Weighted clusters for a compass-type model on the kagome lattice with centred hexagons, K = (1, 1, 1)

Spins 1/2 with Pauli matrices σ = (X, Y, Z) sit on the infinite kagome lattice with centred hexagons. Its 2D cell has four sites (A1 to A3, B), and A2(0,1) is A2 shifted by (0,1) cells. Each cell's twelve bonds form three symmetry classes:
class 1, K₁ = 1: x-bonds A1–A2, A1–A2(0,1), A1–A3, A1–A3(−1,1), A2–A3, A2–A3(−1,0) (making a connected net)
class 2, K₂ = 1: x-bonds A1–B, A2–B(−1,0), A3–B(0,−1) (spokes, making three-arm stars)
class 3, K₃ = 1: y-bonds A1–B(−1,0), A2–B(0,−1), A3–B (spokes, making three-arm stars)
H = Σ K σᵞᵢσᵞⱼ counts each bond once. Here γ is the bond's own axis. Bound the ground-state energy per site, e.

Bounds are rounded outwards (lower ones down, upper ones up). Gaps and percentages come from the printed numbers.

Let k₁, k₂, k₃ be the means of ⟨σᵞσᵞ⟩ over each class. Then e = 1.5 k₁ + 0.75 k₂ + 0.75 k₃. A site's half of its bonds splits by axis into anticommuting sums, with norms (2.5, 0.5) at A1 and (1.5, 1.5) at B. Their squares add, so e ≥ −(3/4)√(2.5² + 0.5²) − (1/4)√(1.5² + 1.5²) ≥ −2.4425.

Any state bounds e from above. These repeat a unit along the given cell vectors, perhaps with commuting or disjoint gates on top, so that interval arithmetic can evaluate them on the infinite lattice.
optimized unit | repeated by | e ≤
eight unentangled spins | (1,0) (1,−2) | −1.25 + 10⁻⁶
eight spins with 24 commuting gates exp(−iθSᶻSᶻ), one a bond, in local axes | (1,0) (1,−2) | −1.3239
one 12-site cluster | (1,1) (1,−2) | −1.3048
one 16-site cluster joined by three 4-site gates | (2,−2) (1,1) | −1.3252

For Anderson's cluster bound, spread one cell's total couplings, 6 for k₁, 3 for k₂ and 3 for k₃, over the matching terms in a cluster, to make an operator W. Averaged over its symmetry copies, ⟨W⟩ = 4e in the ground state, so e ≥ λ/4 for its lowest eigenvalue λ. The weights can be tuned, and other terms added with weights that cancel over equivalent places, since neither changes that average. These are six of 50 clusters tried with tuned weights, each the best trade-off of bound and simplicity in its size range, except III, picked as a weaker contrast:
I, a triangle with two of its nine neighbours: A1, A3, B, A2, B(0,−1)
II, a class-1 bond with five of its eight neighbours: A1, A2, A3, B(−1,0), B(0,−1), A3(−1,0), B
III, B with its six neighbours: B, A1, A2(1,0), A3(0,1), A3, A1(1,0), A2(0,1)
IV, A1 with its six neighbours and two further sites: A1, B(−1,0), B, A2, A3(−1,1), A3, A2(0,1), B(0,−1), B(−1,1)
V, A1 with its six neighbours and four further sites: A1, B(−1,0), B, A2, A3(−1,1), A3, A2(0,1), B(0,−1), B(−1,1), A3(−1,0), A2(−1,1)
VI, a class-1 triangle with its nine neighbours: A1, A2, A3, B, B(−1,0), B(0,−1), A1(0,−1), A2(1,0), A3(−1,1), A2(0,1), A3(−1,0), A1(1,−1)

The table has certified lower bounds on e, with the number of free weights in brackets. The gap is from a row's best bound to the best trial state's energy, relative to that energy's magnitude, 1.3252.
cluster | sites | bonds by class | equal weights | tuned weights | added pair terms | added four-site terms | gap | seconds
I | 5 | 3+2+2 | −1.4907 | −1.4356 (4) | −1.4342 (15) | −1.4325 (36) | 8.1% | 0.2
II | 7 | 4+3+4 | −1.6096 | −1.4097 (8) | −1.3984 (39) | not run | 5.5% | 0.5
III | 7 | 6+3+3 | −2.3265 | none free | none free | none free | 76% | <0.1
IV | 9 | 6+5+5 | −1.4035 | −1.3800 (6) | −1.3780 (30) | not run | 4.0% | 0.7
V | 11 | 8+5+7 | −1.5920 | −1.3723 (8) | −1.3590 (51) | not run | 2.6% | 4
VI | 12 | 12+6+6 | −1.3966 | −1.3671 (5) | −1.3660 (24) | not run | 3.1% | 6
On V, tuned weights close 82% of the gap from −1.5920 and added pair terms 5.0%. The 5 sites of I beat the 7 of III by 0.894.

Number the sites of VI from 1 to 12. Each row's terms share its weight evenly.
for | terms | equal weight | mean in a ground state of that W | tuned weight
k₁ | 1–2, 1–3, 2–3 | 1.5 | −0.317 | 2.99
k₁ | 1–9, 2–7, 3–8 | 1.5 | −0.357 | 0.93
k₁ | 1–10, 2–11, 3–12 | 1.5 | 0.209 | 1.06
k₁ | 7–11, 8–12, 9–10 | 1.5 | −0.823 | 1.02
k₂ | 1–4, 2–5, 3–6 | 1.5 | −0.756 | 2.61
k₂ | 4–8, 5–9, 6–7 | 1.5 | −0.833 | 0.39
k₃ | 1–5, 2–6, 3–4 | 1.5 | −0.377 | 2.15
k₃ | 4–10, 5–11, 6–12 | 1.5 | −0.471 | 0.85
Equal weights let k₁ be −0.823 on 7–11 but 0.209 on the equivalent 1–10. Tuning gives these two terms the weights 0.34 and 0.35, and both means become −0.320 in a mixture of the tuned W's lowest states. With these rounded weights, interval Cholesky factorization proves W ≥ −5.4696, so e ≥ −1.3674. The table's −1.3671 comes from a separate certificate, with the weights tuned to seven decimals.

That optimum still tells apart operators that the lattice makes equivalent. Added terms equalize the set below, the best of up to four tried, using one of the 19 further free weights.
added terms | mean beforehand | weight
X₂X₈, X₁X₇, X₃X₉ | −0.304 | −0.106
X₁X₁₂, X₂X₁₀, X₃X₁₁ | −0.260 | 0.106
The eight earlier weights are now 3.053, 0.796, 1.144, 1.007, 2.672, 0.328, 2.137, 0.863. With this rounding, W ≥ −5.4657, so e ≥ −1.3665, a gain of 0.0009. The table's −1.3660 comes from a separate certificate, with all 24 free weights tuned to seven decimals.

The best lower bound is the table's entry for V with added pair terms, whose certificate isn't printed. So −1.3590 ≤ e ≤ −1.3252, which is 0.0752 to 0.1090 below the unentangled state's −1.25. Diagonalizing 16 sites with periods (2,−2) (1,1) gives an uncertified −1.3333.
uncertified mean | optimum of cluster V | best trial state | difference × coefficient in e
k₁ | −0.3234 | −0.3225 | 0.0014
k₂ | −0.8090 | −0.9148 | −0.0794
k₃ | −0.3561 | −0.2071 | 0.1118
The last column adds up to 0.0338, which is cluster V's gap.

Retuning cluster V, without added terms, at other values of K₂ gives these bounds, beside its uncertified means:
K₂ | e ≥ | k₁ | k₂ | k₃
0.25 | −1.0641 | −0.29 | −0.29 | −0.77
0.5 | −1.1333 | −0.30 | −0.45 | −0.68
0.75 | −1.2356 | −0.31 | −0.64 | −0.54
1.25 | −1.5322 | −0.33 | −0.89 | −0.28
1.5 | −1.7028 | −0.33 | −0.93 | −0.22
2 | −2.0579 | −0.33 | −0.96 | −0.16
Used as a trial state at another K₂, the original ground state has energy e + (0.75 k₂)(K₂ − 1), which can't be below that row's bound. Since e ≤ −1.3252, K₂ = 2 gives k₂ ≥ (−2.0579 + 1.3252)/0.75 ≥ −0.977 and K₂ = 0.5 gives k₂ ≤ (−1.1333 + 1.3252)/(−0.375) ≤ −0.511.